Building the Kantorovich potential of three electrons on 6 sites of a square lattice

A finite lattice model has three electrons, at most one per site. The sites are A (1,0), B (0,1), C (1,1), D (2,1), E (0,2), F (1,2):

    A
  B C D
  E F

The Coulomb pair energy 100/r is rounded to w = 100, 71, 50, 45 at squared distances r² = 1, 2, 4, 5. The mean occupations are ρ = A 0.4, B 0.5, C 0.8, D 0.4, E 0.4, F 0.5. A plan is a mixture of configurations (lists of occupied sites) with these means, and V is the least mean repulsion of any plan. No quantum state with these occupations has less.

The pair energies are
   B   C   D   E   F
A 71 100  71  45  50
B    100  50 100  71
C        100  71 100
D             45  71
E                100

Given any potential u on the sites, call a configuration's repulsion minus its sum of u its net energy. If c is the lowest of the 20 net energies, averaging gives V ≥ c + Σ u_i ρ_i. Start from u = 0. The lowest configuration is ADE, so V ≥ c = 71 + 45 + 45 = 161.

If every lowest configuration has at most k electrons in a set S, but ρ(S) > k, raising u on S by δ gains δ(ρ(S) − k), until a fuller configuration ties. Each step scans many sets for an S with a large gain. It lists the configurations that are lowest, then one that ties with them soonest and its present net energy.
1. S = C has ρ = 0.8 but gets none from ADE. ACE has 1 there, at 216, so δ = 55. Now u = (0, 0, 55, 0, 0, 0), c = 161, V ≥ 205.
2. S = ABCDF has ρ = 2.6 but gets 2 from ACE, ADE, CDE. ABD has 3 there, at 192, so δ = 31. Now u = (31, 31, 86, 31, 0, 31), c = 99, V ≥ 223.6.
3. S = BCEF has ρ = 2.2 but gets at most 2 from ABD, ABF, ACE, ADE, ADF, BDF, CDE. BCF has 3 there, at 271 − 31 − 86 − 31 = 123, so δ = 24. Now u = (31, 55, 110, 31, 24, 55), c = 51, V ≥ 228.4.
4. S = ABCD has ρ = 2.1 but gets 2 from ABF, ACE, BCF, BDF, CDE. BCD has 3 there, at 250 − 55 − 110 − 31 = 54, so δ = 3. Now u = (34, 58, 113, 34, 24, 55), c = 45, V ≥ 228.7.
5. S = ACDF has ρ = 2.1 but gets 2 from ABF, ACE, BCD, BCF, BDF, CDE. ACF has 3 there, at 250 − 34 − 113 − 55 = 48, so δ = 3. Now u = (37, 58, 116, 37, 24, 58), c = 39, V ≥ 229.

The lowest configurations can now be mixed into ρ, and such a plan attains the bound:
probability | configuration | repulsion | sum of u
0.3 | ACE | 100 + 45 + 71 = 216 | 177
0.2 | BCF | 100 + 71 + 100 = 271 | 232
0.2 | BDF | 50 + 71 + 71 = 192 | 153
0.1 | ACF | 100 + 50 + 100 = 250 | 211
0.1 | BCD | 100 + 50 + 100 = 250 | 211
0.1 | CDE | 100 + 71 + 45 = 216 | 177
Hence V = 0.3·216 + 0.2·271 + 0.2·192 + 0.1·250 + 0.1·250 + 0.1·216 = 229, which is 69.63 below the mean field, Σ_{i<j} w_ij ρ_i ρ_j = 298.63. Relative to that 69.63, the gap was 98% initially, 34% after step 1, 0.86% after step 3 and 0.43% after step 4.